Weighted clusters for the spin-1/2 Heisenberg model in a field on the J₁–J₂–J₃ honeycomb lattice, J = (1, 0.5, 0.2), h = 3

Spins 1/2 sit on the infinite J₁–J₂–J₃ honeycomb lattice. Its 2D cell has two sites (A1, A2), and A2(−1,0) is A2 shifted by (−1,0) cells. Each cell's twelve bonds form three symmetry classes:
class 1, J₁ = 1: A1–A2, A1–A2(−1,0), A1–A2(0,−1) (first neighbours, making a connected net)
class 2, J₂ = 0.5: A1–A1(1,0), A1–A1(0,1), A1–A1(1,−1), A2–A2(1,0), A2–A2(0,1), A2–A2(1,−1) (second neighbours, making separate nets)
class 3, J₃ = 0.2: A1–A2(1,−1), A1–A2(−1,1), A1–A2(−1,−1) (third neighbours, making separate nets)
H = Σ J Sᵢ·Sⱼ − h Σ Sᶻᵢ counts each bond once, with h = 3 and ħ = 1. Bound the ground-state energy per site, e.

Bounds are rounded outwards (lower ones down, upper ones up), and a tiny safety margin can shift even round values. Unless stated otherwise, gaps and percentages come from the printed numbers.

Let c₁, c₂, c₃ be the means of ⟨S·S⟩ over each class and m that of ⟨Sᶻ⟩ over the sites. Then e = 1.5 c₁ + 1.5 c₂ + 0.3 c₃ − 3m. Let each bond take the field (5/11)|J| from each end. One bond splits by its total Sᶻ, with levels −0.75, 0.25, −9/44, 31/44 in class 1; −0.375, 0.125, −9/88, 31/88 in class 2; −0.15, 0.05, −9/220, 31/220 in class 3. Term by term, e ≥ −(3/2) × 0.75 − 3 × 0.375 − (3/2) × 0.15 = −2.4750.

Any state bounds e from above. These repeat a unit along the given cell vectors, perhaps with commuting or disjoint gates on top, so that interval arithmetic can evaluate them on the infinite lattice.
optimized unit | repeated by | e ≤
eight unentangled spins | (2,−2) (1,1) | −0.7607
eight spins with 48 commuting gates exp(−iθSᶻSᶻ), one a bond, in local axes | (2,−2) (1,1) | −0.8076
one 16-site and one 8-site cluster | (4,−4) (1,2) | −0.8165
one 16-site cluster joined by three 4-site gates | (2,0) (2,−4) | −0.8245

For Anderson's cluster bound, spread one cell's total couplings, 3 for c₁, 3 for c₂, 0.6 for c₃ and −6 for m, over the matching terms in a cluster, to make an operator W. Averaged over its symmetry copies, ⟨W⟩ = 2e in the ground state, so e ≥ λ/2 for its lowest eigenvalue λ. The weights can be tuned, and other terms added with weights that cancel over equivalent places, since neither changes that average. These are six of 50 clusters tried with tuned weights, each the best trade-off of bound and simplicity in its size range, except V, picked as a weaker contrast:
I, a triangle with two of its 19 neighbours: A1, A2, A2(1,−1), A1(1,0), A1(0,1)
II, A1 with six of its twelve neighbours: A1, A2, A2(−1,0), A2(0,−1), A2(−1,−1), A1(−1,0), A1(0,−1)
III, A1 with eight of its twelve neighbours: A1, A2, A2(−1,0), A2(0,−1), A2(−1,−1), A1(−1,0), A1(0,−1), A1(1,−1), A1(−1,1)
IV, a 6-site simplex with six of its 18 neighbours: A1, A2, A1(1,0), A2(0,−1), A1(1,−1), A2(1,−1), A1(0,1), A1(0,−1), A2(1,0), A2(−1,0), A1(2,−1), A2(1,−2)
V, a class-2 triangle with nine of its 21 neighbours: A1, A1(1,0), A1(1,−1), A2, A2(0,−1), A2(1,−1), A1(−1,0), A1(2,0), A1(1,1), A1(−1,1), A1(1,−2), A1(2,−2)
VI, a square with ten of its 24 neighbours: A1, A1(1,0), A2(0,1), A2(−1,1), A2, A1(0,1), A2(1,0), A2(−1,0), A1(1,1), A1(−1,1), A2(0,−1), A1(0,2), A2(1,−1), A1(−1,2)

The table has certified lower bounds on e, with the number of free weights in brackets. The gap is from a row's best bound to the best trial state's energy, relative to that energy's magnitude, 0.8245.
cluster | sites | bonds by class | equal weights | tuned weights | added pair terms | added three-site terms | gap | seconds
I | 5 | 4+4+1 | −1.0126 | −0.9701 (10) | −0.9682 (22) | −0.9587 (45) | 16% | 0.2
II | 7 | 7+8+3 | −0.9555 | −0.8950 (12) | −0.8915 (28) | −0.8781 (72) | 6.5% | 0.7
III | 9 | 9+12+5 | −1.0165 | −0.8742 (17) | −0.8693 (47) | −0.8617 (171) | 4.5% | 4
IV | 12 | 12+18+9 | −1.0256 | −0.8589 (4) | −0.8578 (10) | −0.8532 (27) | 3.5% | 7
V | 12 | 6+15+9 | −1.3355 | −0.9132 (6) | −0.9102 (16) | −0.9080 (48) | 10% | 20
VI | 14 | 15+24+10 | −0.9727 | −0.8580 (15) | −0.8551 (53) | not run | 3.7% | 18
On IV, tuned weights close 83% of the gap from −1.0256, added pair terms 0.55% and added three-site terms 2.3%. The 9 sites of III beat the 12 of V by 0.0463.

Number the sites of IV from 1 to 12. Each row's terms share its weight evenly.
for | terms | equal weight | mean in a ground state of that W | tuned weight
c₁ | 1–2, 1–4, 2–3, 3–6, 4–5, 5–6 | 1.5 | −0.235 | 2.25
c₁ | 1–10, 2–7, 3–9, 4–8, 5–12, 6–11 | 1.5 | −0.089 | 0.75
c₂ | 1–3, 1–5, 2–4, 2–6, 3–5, 4–6 | 1 | −0.214 | 1.76
c₂ | 1–7, 1–8, 2–9, 2–10, 3–7, 3–11, 4–10, 4–12, 5–8, 5–11, 6–9, 6–12 | 2 | 0.008 | 1.24
c₃ | 1–6, 2–5, 3–4 | 0.2 | 0.211 | 0.47
c₃ | 7–9, 7–10, 8–10, 8–12, 9–11, 11–12 | 0.4 | 0.229 | 0.13
m | 1, 2, 3, 4, 5, 6 | −3 | 0.029 | −5.08
m | 7, 8, 9, 10, 11, 12 | −3 | 0.471 | −0.92
Equal weights let m be 0.029 on site 1 but 0.471 on the equivalent site 7. Tuning gives these two terms the weights −0.85 and −0.15, and both means become 0.290 in a mixture of the tuned W's lowest states. For total Sᶻ = 1, 2, 3, 4, 5, W's lowest levels are −1.6586, −1.7143, −1.7181, −1.7177, −1.6721, and no other sector goes below the least of them. With these rounded weights, interval Cholesky factorization proves W ≥ −1.7182, so e ≥ −0.8591. The table's −0.8589 comes from a separate certificate, with the weights tuned to seven decimals.

That optimum still tells apart operators that the lattice makes equivalent. Added terms equalize the sets (a) and (b) in turn, each the best of up to four tried, using two of the six further free weights.
set | added terms | mean just before its turn | weight
(a) | SˣSˣ + SʸSʸ on 1–3, 1–5, 2–4, 2–6, 3–5, 4–6 | −0.040 | −0.39
(a) | SˣSˣ + SʸSʸ on 1–7, 1–8, 2–9, 2–10, 3–7, 3–11, 4–10, 4–12, 5–8, 5–11, 6–9, 6–12 | −0.027 | 0.39
(b) | Sᶻ₁Sᶻ₆, Sᶻ₃Sᶻ₄, Sᶻ₂Sᶻ₅ | 0.105 | 0.045
(b) | Sᶻ₇Sᶻ₉, Sᶻ₇Sᶻ₁₀, Sᶻ₈Sᶻ₁₀, Sᶻ₈Sᶻ₁₂, Sᶻ₉Sᶻ₁₁, Sᶻ₁₁Sᶻ₁₂ | 0.084 | −0.045
The eight earlier weights are now 2.181, 0.819, 2.087, 0.913, 0.464, 0.136, −5.18, −0.82. With this rounding, W ≥ −1.7157, so e ≥ −0.8579, a gain of 0.0012. With unrounded weights, the two steps bring 77% and 23% of the gain. The table's −0.8578 comes from a separate certificate, with all ten free weights tuned to seven decimals.

The best lower bound is the table's entry for IV with added three-site terms, whose certificate isn't printed. So −0.8532 ≤ e ≤ −0.8245, which is 0.0638 to 0.0925 below the unentangled state's −0.7607. Diagonalizing 16 sites with periods (3,−2) (1,2) gives an uncertified −0.8345.
uncertified mean | optimum of cluster IV | best trial state | difference × coefficient in e
c₁ | −0.0406 | −0.1047 | −0.0962
c₂ | 0.0207 | 0.0314 | 0.0161
c₃ | 0.1450 | 0.1277 | −0.0052
m | 0.2890 | 0.2510 | 0.1140
The last column adds up to 0.0287, which is cluster IV's gap.

Retuning cluster IV, without added terms, at other values of h gives these bounds, beside its uncertified means:
h | e ≥ | c₁ | c₂ | c₃ | m
0 | −0.4682 | −0.20 | −0.13 | 0.08 | 0.00
1 | −0.5009 | −0.20 | −0.09 | 0.06 | 0.08
2 | −0.6285 | −0.19 | −0.02 | 0.07 | 0.17
4 | −1.1943 | 0.08 | 0.09 | 0.17 | 0.37
5 | −1.6751 | 0.25 | 0.25 | 0.25 | 0.50
7 | −2.6751 | 0.25 | 0.25 | 0.25 | 0.50
Used as a trial state at another h, the original ground state has energy e + (−m)(h − 3), which can't be below that row's bound. Since e ≤ −0.8245, h = 4 gives m ≤ (−1.1943 + 0.8245)/(−1) ≤ 0.370 and h = 2 gives m ≥ (−0.6285 + 0.8245)/1 ≥ 0.196.